Extended Bose–Hubbard model on the two-leg ladder at filling 1

Each site of the infinite two-leg ladder holds any number of bosons, n = b†b. A site has 2 leg bonds and 1 rung bond.
H = −Σ_leg K_ij − ½ Σ_rung K_ij + (3/2) Σ_leg n_i n_j + ¾ Σ_rung n_i n_j + Σ u_i, with K_ij = b_i†b_j + h.c. and u = 3n(n − 1).
Bound e, the lowest energy per site at mean density ⟨n⟩ = 1.

Bounds and percentage ranges are rounded outwards (lower ends down, upper ends up). Gaps and other percentages come from the printed numbers.

Anderson's bound writes H as a sum of overlapping cluster Hamiltonians h, each at least its lowest level. A chemical potential handles the density: replacing u by v = u − 2.3n shifts e by −2.3. Each h conserves N = Σ n, so small N can be diagonalized (levels at or near the minimum are rounded down, to certified floors). For the tail of large N, h is bounded by a sum of one-site floors, since ±K_ij ≤ n_i + n_j, and n_i n_j ≥ 0.
A leg bond has h = −K₁₂ + (3/2)n₁n₂ + 0.4(v₁ + v₂). On |1, 1⟩, |2, 0⟩ (symmetrized) it is [−0.34, −2; −2, 0.56]. For N = 0…4 the lowest levels are 0, −1.92, −1.9401, −0.031, 3.813. For whole n the floor is 1.2n² − 3.12n ≥ 3n − 7.56 on each end, so h ≥ 3N − 15.12, which is at least −0.12 from N = 5 on.
A rung bond has 1/2 times the h of a leg bond.
So e ≥ 2.3 − 1.9401 + 1/2 × (−0.9701) ≥ −0.126.

For the star of bonds around a site, let h be 0.69u − 3.07n at the centre, plus the mean of 0.29u − 1.59n − K + 1.5n n_centre over its 2 leg neighbours, plus 0.02u − 0.22n − 0.25K + 0.375n n_centre for its rung neighbour. For N = 0…6 the lowest levels are 0, −3.291, −4.042, −4.2903, −4.286, −4.172, −3.968, and none is below −3.680 from there to N = 20. For whole n the floor is 2.07n² − 6.39n ≥ n − 6.5 on the centre, 0.435n² − 1.73n ≥ n − 4.275 on each of 2 tips and 0.06n² − 0.53n ≥ n − 9.75 on one tip, so h ≥ N − 24.8, which is at least −3.8 from N = 21 on. The stars add up to H with u replaced by u − 4.88n, so e ≥ 4.88 − 4.2903 ≥ 0.589.

Trial states bound e from above. The best Gutzwiller product of one-site states that was found has probabilities P(0), P(1), … ≈ 0.174, 0.659, 0.159, 0.008, <0.001, … with |⟨b⟩| = 0.86. From its unrounded amplitudes, on-site energy 1.0945, neighbours' interaction 1.875 and hopping −1.8437 give e ≤ 1.126. Products of clusters of 2 sites, holding 1/2 of the leg bonds, give 1.009. Matrix-product states of bond dimension 2, 4, 8 and 12 give 0.981, 0.853, 0.821 and 0.816.

In the table, a cluster's bonds first have equal weights within a class, each with its share of its ends. Then each u, n, K_ij and n_i n_j gets its own weight. The chemical potential is optimized for every entry. Sectors up to the listed N are certified one by one, on symmetric states, which hold the lowest level by Perron–Frobenius. A double star is a bond and every bond that touches it. 'With all neighbours' adds every adjacent site, and all bonds among them. An asterisk means that the tail's floor is reached, so a higher N could do better. Gaps from the reweighted bounds to 0.816 are relative to T = 1.98, the size of the hopping energy in the matrix-product state.
clusters | sites | N ≤ | states in the largest sector | e ≥ (equal) | e ≥ (reweighted) | gap | seconds
bonds | 2, 2 | 24 | 13 | −0.126 | −0.126 | 48% | 0.2
stars | 4 | 21 | 1078 | 0.541 | 0.594 | 11% | 1
4-rings | 4 | 10 | 76 | 0.328 | 0.328 | 25% | 0.07
double stars | 6, 6 | 23 | 49140 | 0.612 | 0.688* | 6.5% | 32
two 4-rings on one bond | 6 | 23 | 24752 | 0.612 | 0.665 | 7.6% | 9
bonds with all neighbours | 6, 6 | 23 | 49140 | 0.605 | 0.690* | 6.4% | 36

For the bonds with all neighbours, leaving the weights of n, of u or of the bonds unoptimized gives 0.670, 0.622 or 0.614. With all weights free, also making equivalent sites agree on every P(n) up to n = 4 gives 0.695. Thus 0.695 ≤ e ≤ 0.816, and the Gutzwiller bound is too high by 15% to 22% of T.

With the hopping scaled by s, using reweighted stars:
s | e ≥ | Gutzwiller e ≤ | its largest |⟨b⟩|
1/4 | 1.798 (limited by the tail) | 1.875 | 0
1/2 | 1.529 (limited by the tail) | 1.843 | 0.52
3/4 | 1.102 (limited by the tail) | 1.551 | 0.78
5/4 | 0.047 | 0.642 | 0.90
3/2 | −0.521 | 0.123 | 0.92
2 | −1.692 | −0.974 | 0.95
As e is concave in s, the true hopping energy at s = 1 is at least (−1.692 − 0.816)/1 = −2.508 and at most (0.816 − 1.529)/0.5 = −1.426.